An electron in a layer with a magnetic field and a Neumann wall: Temple and Lehmann bounds

In effective atomic units, H = −½ d²/dz² + 0.00125(z − 5)² acts in the 1D continuum region 0 < z < 10, with ψ = 0 at z = 0 and ∂ψ/∂z = 0 at z = 10. A magnetic field B = 0.05 lies in the plane of the walls, and the momentum along them centres its parabola at z = 5. Enclose E, the second level.

Bounds, including intermediate ones, are rounded outwards (lower ones down, upper ones up). Gaps and percentages come from the printed numbers.

If E < ρ ≤ E₃, the third level, then (H − E)(H − ρ) ≥ 0. That gives Temple's E ≥ ⟨H⟩ − variance/(ρ − ⟨H⟩) whenever ⟨H⟩ < ρ. Since 0.03125 − 0.0125z + 0.00125z² ≥ 0, and the third level without it is at least 0.3084, E₃ ≥ 0.3084. Rounding down, take ρ = 0.3.

Put z = 10x and write ψ = f(x). On 0 < x < 1,
  Hf = [−4f″ + (25 − 100x + 100x²)f]/800.
The measure is dx, and f needs f(0) = 0 and f′(1) = 0. The first three basis functions are
  f₁ = 2x − x²,  Hf₁ = 1/100 + (1/16)x − (9/32)x² + (3/8)x³ − (1/8)x⁴
  f₂ = 3x² − 2x³,  Hf₂ = −3/100 + (3/50)x + (3/32)x² − (7/16)x³ + (5/8)x⁴ − (1/4)x⁵
  f₃ = 4x³ − 3x⁴,  Hf₃ = −(3/25)x + (9/50)x² + (1/8)x³ − (19/32)x⁴ + (7/8)x⁵ − (3/8)x⁶
i, j | ⟨fᵢ, fⱼ⟩ | ⟨fᵢ, Hfⱼ⟩ | ⟨Hfᵢ, Hfⱼ⟩
1, 1 | 8/15 | 101/8400 | 817/2520000
1, 2 | 13/30 | 111/11200 | 3877/16128000
2, 2 | 13/35 | 2687/252000 | 89657/147840000
1, 3 | 38/105 | 1447/168000 | 5321/17740800
2, 3 | 9/28 | 10523/1008000 | 394213/591360000
3, 3 | 2/7 | 3851/346500 | 1452793/1601600000

The 2×2 secular equation ε² − 0.151537ε + 0.00290614 ≈ 0 has roots 0.022527 and 0.12902 (rounded up), so E ≤ 0.12902. Lehmann's vector, which maximizes the Temple bound, is near
  f = 4f₁ − 5f₂ = 8x − 19x² + 10x³,
  Hf = 19/100 − (1/20)x − (51/32)x² + (59/16)x³ − (29/8)x⁴ + (5/4)x⁵,
with ⟨H⟩ = 3151/24480 ≈ 0.1287 and variance 0.005529. Subtracting 0.005529/0.1713 ≈ 0.0323 gives E ≥ 0.0964.
The 3×3 secular equation ε³ − 0.506376ε² + 0.0552881ε − 9.89634e-4 ≈ 0 has roots 0.022226, 0.12345 and 0.36071 (rounded up), so E ≤ 0.12345. Lehmann's vector is near
  f = 4f₁ + f₂ − 7f₃ = 8x − x² − 30x³ + 21x⁴,
  Hf = 1/100 + (23/20)x − (1833/800)x² + (3/16)x³ + (137/32)x⁴ − (51/8)x⁵ + (21/8)x⁶,
with ⟨H⟩ ≈ 0.12365 and variance 9.345e-4. Subtracting 9.345e-4/0.1764 ≈ 0.00530 gives E ≥ 0.11835.

More polynomials close the gap, which is given relative to Δ = E₃ − E ≈ 0.197:
functions | Ritz upper | Temple with Ritz's vector | Lehmann lower | gap/Δ | seconds
2 | 0.130 | 0.096 | 0.096 | 0.17 | 0.003
3 | 0.1235 | 0.1172 | 0.1189 | 0.023 | 0.003
4 | 0.12186 | 0.12027 | 0.12135 | 0.0026 | 0.005
5 | 0.121761 | 0.121593 | 0.121681 | 4.1e-4 | 0.005
7 | 0.12174843 | 0.12174716 | 0.12174776 | 3.4e-6 | 0.01
9 | 0.1217483871 | 0.1217483826 | 0.1217483849 | 1.1e-8 | 0.01

The lower bound that each floor gives, with three functions (the last is min Hψ/ψ for a polynomial with two nodes):
floor | ρ | Lehmann
potential's minimum | 0.3084 | 0.11923
local energy | 0.318 | 0.11949
At ρ = 0.3, raising the lower bound from 0.1189 to 0.1217483849 closes 62% of the 3-function gap.

Local-energy bounds on the same level as the outer wall moves:
outer wall's z | lower | upper
7 | 0.23388 | 0.23389
9 | 0.14559 | 0.14560
10 | 0.12174 | 0.12175
13 | 0.09203 | 0.09204